NH₃⁹⁺ as a rectangle: a two-sided bound from Temple's inequality, with the next level bounded by Sturmians

An electron moves around these fixed nuclei, with positions (x, y, z) in bohr:
  1: charge 7 at (0.003, 0.002, 0)
  2: charge 1 at (0.003, −0.318, 0)
  3: charge 1 at (−0.445, 0.002, 0)
  4: charge 1 at (−0.445, −0.318, 0)
E is the ground-state energy. In atomic units, without the constant repulsion between the nuclei, H = −∇²/2 + V, where V is the sum over the nuclei of −(charge)/(distance from the nucleus). Write Δ for ∇².
A variational calculation with many Gaussians gives E ≈ −31.672 (computed). It guides the search, but the proof does not rely on it. The task is to bound E from both sides, without a basis set. Proved bounds are rounded outwards at each step, and the window comes from the printed bounds.

Let E₁ be the next level among states that are even in z, as the lowest one is. On these states (H − E)(H − E₁) ≥ 0, as no level lies between. For a trial state with mean ⟨H⟩ < E₁ and variance σ² = ⟨H²⟩ − ⟨H⟩², that gives
  ⟨H⟩ − σ²/(E₁ − ⟨H⟩) ≤ E ≤ ⟨H⟩ (Temple's inequality).
E₁ may be replaced by a proved lower bound that is still above ⟨H⟩, but not by a variational estimate, which is too high. So first bound E₁ from below.

Let T = (k² − ∇²)/2. By the Birman–Schwinger principle, H has as many levels below −k²/2 as −kT⁻¹V has eigenvalues above k. For one nucleus of charge Z, that operator's eigenvalues are Z/n, and its eigenfunctions are the Sturmians of shell n, which are hydrogen-like orbitals that all have the exponent k. Keep the shells n ≤ N on each nucleus, and raise its other eigenvalues to Z/(N + 1). In the inner product ⟨f|T|g⟩, that gives
  −kT⁻¹V ≤ C + F,
where the number C is the sum of Z/(N + 1) over the nuclei, and F is the sum of Z(1/n − 1/(N + 1)) times the projection on each shell that is kept. F has finite rank, so its eigenvalues are those of a small matrix of the Sturmians' overlaps. These are polynomials times exponentials, such as (1 + kR) exp(−kR) for two 1s Sturmians a distance R apart. If C plus F's second largest eigenvalue on these states is at most k, then E₁ ≥ −k²/2. Here are the smallest such k, rounded up, as shells are added:
  N | size of the matrix | C | k | F's two largest eigenvalues | −k²/2, rounded down
  1 | 4 | 5.000 | 5.69 | 3.688, 0.681 | −16.2
  2 | 16 | 3.333 | 5.22 | 5.188, 1.885 | −13.7
One more step, not shown, raises the bound by less than 5% of its distance from the computed E, so it is not kept. At k = 5.22, the condition was verified in interval arithmetic, which proves E₁ ≥ −13.7.

Terms that are alike share a coefficient, and are written as sums:
  Σ is over all the nuclei
  Σ_A is over nucleus 1
  Σ_B is over nucleus 2
  Σ_C is over nucleus 3
  Σ_D is over nucleus 4
  Σ_K is over the pair (1, 2), 0.32 apart
  Σ_L is over the pair (3, 4), 0.32 apart
  Σ_M is over the pair (1, 3), 0.45 apart
  Σ_N is over the pair (2, 4), 0.45 apart
  Σ_O is over the pair (1, 4), 0.55 apart
  Σ_P is over the pair (2, 3), 0.55 apart
Inside a sum, a is the electron's distance from the first nucleus and b from the second. So |∇a| = 1 and Δa = 2/a, and c = ∇a·∇b is the cosine of the angle between the directions to the two nuclei. Also r² = x² + y² + z².

Now take ψ = P, with P a combination of Slater-like functions, so that Hψ = VP − ΔP/2. The variance is the mean square of Hψ/ψ − ⟨H⟩, the deviation of the local energy. The tables of regions show where that is large, but do not steer the search. Each round scans a fixed list of functions, with exponents and constants sized from the variational calculation, skipping any that are nearly combinations of those in use. Of the candidates that do not raise ⟨H⟩ too far, it keeps the one that gives the least σ². The others shown are sampled afterwards, favouring a low σ² or ⟨H⟩ but leaving out near-ties with the one kept. These rounds are only computed, and the last state is then treated rigorously.

Using the computed E, draw an exponent at random near 0.9√(−2E), and round it. Start with equal orbitals on all the nuclei, P = Σ(exp(−7.2a)).
Then ⟨H⟩ ≈ −19.2 and σ² ≈ 880. Temple's correction is about 880/5.5 ≈ 160.

Round 1. The variance comes from these regions:
  region | probability | share of σ² | mean deviation there
  within 0.1 of nucleus 1 | 4% | 4% | −30
  within 0.1 of nucleus 2 | 4% | 25% | 50
  within 0.1 of nucleus 3 | 4% | 27% | 60
  within 0.1 of nucleus 4 | 3% | 29% | 60
  in between | 70% | 13% | −5
  over 0.3 from every nucleus | 15% | 2% | −9
Some of the candidates have these Laplacians:
  f = Σ_O((a + b) exp(−3.6a − 3.6b)), Δf = Σ_O((2/a − 7.2(a + b)/a + 2/b − 7.2(a + b)/b − 14.4(1 + c) + 25.92(1 + c)(a + b)) exp(−3.6a − 3.6b)).
  f = Σ_P(exp(−3.6a − 7.2b)), Δf = Σ_P((−7.2/a − 14.4/b + 12.96(5 + 4c)) exp(−3.6a − 7.2b)).
  f = Σ_K(exp(−7.2a)/(0.5 + b)), Δf = Σ_K((−14.4/(a(0.5 + b)) + 51.84/(0.5 + b) − 2/(b(0.5 + b)²) + 14.4c/(0.5 + b)² + 2/(0.5 + b)³) exp(−7.2a)).
  f = Σ_N(ab exp(−5a − 5b)), Δf = Σ_N((2a/b + 2b/a − 10a(2 + c) − 10b(2 + c) + 2c + 50ab(1 + c)) exp(−5a − 5b)).
  f = Σ_M((b² − a²) exp(−20b)), Δf = Σ_M((40a²/b − 120b − 400a² + 80ac + 400b²) exp(−20b)).
With the coefficients that minimize σ² for each of the 90 candidates, the results include:
  function | its coefficient | ⟨H⟩ | σ²
  Σ_O((a + b) exp(−3.6a − 3.6b)) | 110 | −22.05 | 174
  Σ_P(exp(−3.6a − 7.2b)) | no gain (meaning under about 1%)
  Σ_K(exp(−7.2a)/(0.5 + b)) | 93 | −31.20 | 31.2
  Σ_N(ab exp(−5a − 5b)) | 170 | −19.84 | 187
  Σ_M((b² − a²) exp(−20b)) | 2.1 | −19.79 | 703
Keep Σ_K(exp(−7.2a)/(0.5 + b)). Rounded, P = Σ(exp(−7.2a)) + 90 Σ_K(exp(−7.2a)/(0.5 + b)).
Then ⟨H⟩ ≈ −31.2 and σ² ≈ 31. Temple's correction is about 31/18 ≈ 1.7.

Round 2. The variance comes from these regions:
  region | probability | share of σ² | mean deviation there
  within 0.1 of nucleus 1 | 19% | 24% | 3
  within 0.1 of nucleus 2 | 1% | 15% | 15
  over 0.3 from every nucleus | 10% | 5% | −3.8
  elsewhere | 70% | 56% | −0.6
Some of the candidates have these Laplacians:
  f = Σ_P(exp(−7.2a − 3.6b)), Δf = Σ_P((−14.4/a − 7.2/b + 12.96(5 + 4c)) exp(−7.2a − 3.6b)).
  f = Σ_K(ab exp(−5a − 5b)), Δf = Σ_K((2a/b + 2b/a − 10a(2 + c) − 10b(2 + c) + 2c + 50ab(1 + c)) exp(−5a − 5b)).
  f = Σ_L(exp(−1.44a − 5.76b)), Δf = Σ_L((−2.88/a − 11.52/b + 2.0736(17 + 8c)) exp(−1.44a − 5.76b)).
  f = Σ_K(b² exp(−7.2a)), Δf = Σ_K((6 − 14.4b²/a + 51.84b² − 28.8bc) exp(−7.2a)).
  f = Σ_B(a² exp(−7.2a)), Δf = Σ_B((6 − 43.2a + 51.84a²) exp(−7.2a)).
  f = Σ_B(exp(−10a)), Δf = Σ_B((100 − 20/a) exp(−10a)).
With the coefficients that minimize σ² for each of the 89 candidates, the results include:
  function | its coefficient | ⟨H⟩ | σ²
  Σ_P(exp(−7.2a − 3.6b)) | −11 | −31.24 | 29.5
  Σ_K(ab exp(−5a − 5b)) | 360 | −31.32 | 18.6
  Σ_L(exp(−1.44a − 5.76b)) | no gain
  Σ_K(b² exp(−7.2a)) | 370 | −31.46 | 11.9
  Σ_B(a² exp(−7.2a)) | 160 | −31.24 | 22.6
  Σ_B(exp(−10a)) | −1.7 | −31.27 | 27.7
Keep Σ_K(b² exp(−7.2a)). Rounded, P = Σ(exp(−7.2a)) + 200 Σ_K(exp(−7.2a)/(0.5 + b)) + 370 Σ_K(b² exp(−7.2a)).
Then ⟨H⟩ ≈ −31.41 and σ² ≈ 12. Temple's correction is about 12/18 ≈ 0.67.

Round 3. The variance comes from these regions:
  region | probability | share of σ² | mean deviation there
  within 0.1 of nucleus 1 | 16% | 9% | 0.4
  within 0.1 of nucleus 2 | 1% | 16% | 10
  within 0.1 of nucleus 3 | under 0.5% | 1% | −9
  over 0.3 from every nucleus | 16% | 29% | 3.0
  elsewhere | 67% | 45% | −1.0
Some of the candidates have these Laplacians:
  f = Σ_K(exp(−3.6a − 3.6b)/(a + b)), Δf = Σ_K((−7.2/(a(a + b)) − 7.2/(b(a + b)) + 25.92(1 + c)/(a + b) − 2/(a(a + b)²) − 2/(b(a + b)²) + 14.4(1 + c)/(a + b)² + 4(1 + c)/(a + b)³) exp(−3.6a − 3.6b)).
  f = Σ_P((a − b)² exp(−3.6a − 3.6b)), Δf = Σ_P((4(a − b)/a − 7.2(a − b)²/a − 4(a − b)/b − 7.2(a − b)²/b + 4(1 − c) + 25.92(1 + c)(a − b)²) exp(−3.6a − 3.6b)).
  f = Σ_M(exp(−3.6a − 3.6b)), Δf = Σ_M((−7.2/a − 7.2/b + 25.92(1 + c)) exp(−3.6a − 3.6b)).
  f = Σ_O(exp(−7.2a)/(0.2 + b)), Δf = Σ_O((−14.4/(a(0.2 + b)) + 51.84/(0.2 + b) − 2/(b(0.2 + b)²) + 14.4c/(0.2 + b)² + 2/(0.2 + b)³) exp(−7.2a)).
  f = exp(−7.2√(0.1 + r²)), Δf = (51.84r²/(0.1 + r²) + 7.2r²/((0.1 + r²)√(0.1 + r²)) − 21.6/√(0.1 + r²)) exp(−7.2√(0.1 + r²)).
With the coefficients that minimize σ² for each of the 88 candidates, the results include:
  function | its coefficient | ⟨H⟩ | σ²
  Σ_K(exp(−3.6a − 3.6b)/(a + b)) | −3.6 | −31.55 | 6.61
  Σ_P((a − b)² exp(−3.6a − 3.6b)) | −29 | −31.48 | 10.8
  Σ_M(exp(−3.6a − 3.6b)) | −30 | −31.52 | 8.45
  Σ_P(exp(−7.2a − 3.6b)) | −15 | −31.45 | 11.2
  Σ_O(exp(−7.2a)/(0.2 + b)) | 96 | −31.57 | 6.79
  exp(−7.2√(0.1 + r²)) | 140 | −31.49 | 9.87
Keep Σ_K(exp(−3.6a − 3.6b)/(a + b)). Rounded, P = Σ(exp(−7.2a)) + 55 Σ_K(exp(−7.2a)/(0.5 + b)) + 60 Σ_K(b² exp(−7.2a)) − 4 Σ_K(exp(−3.6a − 3.6b)/(a + b)).
Then ⟨H⟩ ≈ −31.54 and σ² ≈ 6.7. Temple's correction is about 6.7/18 ≈ 0.37.

Round 4. The variance comes from these regions:
  region | probability | share of σ² | mean deviation there
  within 0.1 of nucleus 1 | 17% | 33% | 2.1
  within 0.1 of nucleus 2 | 1% | 4% | −4
  within 0.1 of nucleus 3 | under 0.5% | 1% | 2
  within 0.1 of nucleus 4 | under 0.5% | 4% | 14
  in between | 68% | 37% | −0.8
  over 0.3 from every nucleus | 14% | 21% | 1.5
Some of the candidates have these Laplacians:
  f = exp(−10√(0.1 + r²)), Δf = (100r²/(0.1 + r²) + 10r²/((0.1 + r²)√(0.1 + r²)) − 30/√(0.1 + r²)) exp(−10√(0.1 + r²)).
  f = Σ_K((a + b) exp(−3.6a − 3.6b)), Δf = Σ_K((2/a − 7.2(a + b)/a + 2/b − 7.2(a + b)/b − 14.4(1 + c) + 25.92(1 + c)(a + b)) exp(−3.6a − 3.6b)).
  f = Σ_L((b² − a²) exp(−20b)), Δf = Σ_L((40a²/b − 120b − 400a² + 80ac + 400b²) exp(−20b)).
  f = Σ_P(exp(−3.6a − 3.6b)), Δf = Σ_P((−7.2/a − 7.2/b + 25.92(1 + c)) exp(−3.6a − 3.6b)).
With the coefficients that minimize σ² for each of the 87 candidates, the results include:
  function | its coefficient | ⟨H⟩ | σ²
  exp(−10√(0.1 + r²)) | 55 | −31.59 | 3.73
  Σ_K((a + b) exp(−3.6a − 3.6b)) | 22 | −31.58 | 3.76
  Σ_L((b² − a²) exp(−20b)) | 3.6 | −31.55 | 6.32
  Σ_P(exp(−3.6a − 3.6b)) | 220 | −31.61 | 3.65
Keep Σ_P(exp(−3.6a − 3.6b)). Rounded, P = Σ(exp(−7.2a)) + 700 Σ_K(exp(−7.2a)/(0.5 + b)) + 700 Σ_K(b² exp(−7.2a)) − 56 Σ_K(exp(−3.6a − 3.6b)/(a + b)) + 200 Σ_P(exp(−3.6a − 3.6b)).
Then ⟨H⟩ ≈ −31.61 and σ² ≈ 3.7. Temple's correction is about 3.7/18 ≈ 0.21.

Round 5. The variance comes from these regions:
  region | probability | share of σ² | mean deviation there
  within 0.1 of nucleus 1 | 17% | 19% | 0.8
  within 0.1 of nucleus 2 | 1% | 10% | −2
  within 0.1 of nucleus 3 | under 0.5% | 7% | 9
  within 0.1 of nucleus 4 | under 0.5% | 1% | −5
  in between | 68% | 34% | −0.5
  over 0.3 from every nucleus | 14% | 29% | 1.6
Some of the candidates have these Laplacians:
  f = Σ_C(a exp(−20a)), Δf = Σ_C((2/a − 80 + 400a) exp(−20a)).
  f = Σ_D(a³ exp(−7.2a)), Δf = Σ_D((12a − 57.6a² + 51.84a³) exp(−7.2a)).
  f = Σ_A(a³ exp(−7.2a)), Δf = Σ_A((12a − 57.6a² + 51.84a³) exp(−7.2a)).
  f = exp(−7.2√(0.03 + r²)), Δf = (51.84r²/(0.03 + r²) + 7.2r²/((0.03 + r²)√(0.03 + r²)) − 21.6/√(0.03 + r²)) exp(−7.2√(0.03 + r²)).
With the coefficients that minimize σ² for each of the 86 candidates, the results include:
  function | its coefficient | ⟨H⟩ | σ²
  Σ_C(a exp(−20a)) | no gain
  Σ_D(a³ exp(−7.2a)) | no gain
  exp(−10√(0.1 + r²)) | 110 | −31.627 | 2.53
  Σ_O(exp(−7.2a)/(0.2 + b)) | 370 | −31.614 | 3.22
  Σ_A(a³ exp(−7.2a)) | −2200 | −31.629 | 2.90
  exp(−7.2√(0.03 + r²)) | 19 | −31.623 | 2.67
  Σ_K(ab exp(−5a − 5b)) | 230 | −31.612 | 3.36
Keep exp(−10√(0.1 + r²)). Rounded, P = Σ(exp(−7.2a)) + 160 Σ_K(exp(−7.2a)/(0.5 + b)) + 140 Σ_K(b² exp(−7.2a)) − 13 Σ_K(exp(−3.6a − 3.6b)/(a + b)) + 35 Σ_P(exp(−3.6a − 3.6b)) + 100 exp(−10√(0.1 + r²)).
Then ⟨H⟩ ≈ −31.63 and σ² ≈ 2.6. Temple's correction is about 2.6/18 ≈ 0.14.

Round 6. The variance comes from these regions:
  region | probability | share of σ² | mean deviation there
  within 0.1 of nucleus 1 | 16% | 9% | −0.1
  within 0.1 of nucleus 2 | 1% | 17% | −3
  within 0.1 of nucleus 3 | under 0.5% | 8% | 7
  over 0.3 from every nucleus | 14% | 28% | 1.2
  elsewhere | 69% | 38% | −0.2
Some of the candidates have these Laplacians:
  f = Σ_A(exp(−7.2a)/(0.5 + a)), Δf = Σ_A((−14.4/(a(0.5 + a)) + 51.84/(0.5 + a) − 2/(a(0.5 + a)²) + 14.4/(0.5 + a)² + 2/(0.5 + a)³) exp(−7.2a)).
  f = Σ_K((a² − b²) exp(−10a)), Δf = Σ_K((−60a + 20b²/a + 100a² − 100b² + 40bc) exp(−10a)).
  f = Σ_B(a exp(−10a)), Δf = Σ_B((2/a − 40 + 100a) exp(−10a)).
  f = Σ_D(a exp(−7.2a)), Δf = Σ_D((2/a − 28.8 + 51.84a) exp(−7.2a)).
With the coefficients that minimize σ² for each of the 85 candidates, the results include:
  function | its coefficient | ⟨H⟩ | σ²
  Σ_A(exp(−7.2a)/(0.5 + a)) | 39 | −31.654 | 1.56
  Σ_K((a² − b²) exp(−10a)) | −240 | −31.653 | 1.46
  Σ_O((a + b) exp(−3.6a − 3.6b)) | no gain
  Σ_B(a exp(−10a)) | −28 | −31.628 | 2.34
  Σ_D(a exp(−7.2a)) | no gain
Keep Σ_K((a² − b²) exp(−10a)). Rounded, P = Σ(exp(−7.2a)) + 260 Σ_K(exp(−7.2a)/(0.5 + b)) + 100 Σ_K(b² exp(−7.2a)) − 19 Σ_K(exp(−3.6a − 3.6b)/(a + b)) + 60 Σ_P(exp(−3.6a − 3.6b)) + 400 exp(−10√(0.1 + r²)) − 240 Σ_K((a² − b²) exp(−10a)).
Then ⟨H⟩ ≈ −31.652 and σ² ≈ 1.5. Temple's correction is about 1.5/18 ≈ 0.083.
One more round still finds a gain, but only six rounds were planned, so stop here.

For the last state kept, integration with interval arithmetic on boxes, with separate bounds at the nuclei and far away, gives −31.6586 ≤ ⟨H⟩ ≤ −31.6456 and σ² ≤ 1.52. Temple's correction is at most 1.52/17.9 ≤ 0.0850, which proves −31.7436 ≤ E ≤ −31.6456, a window of 0.098.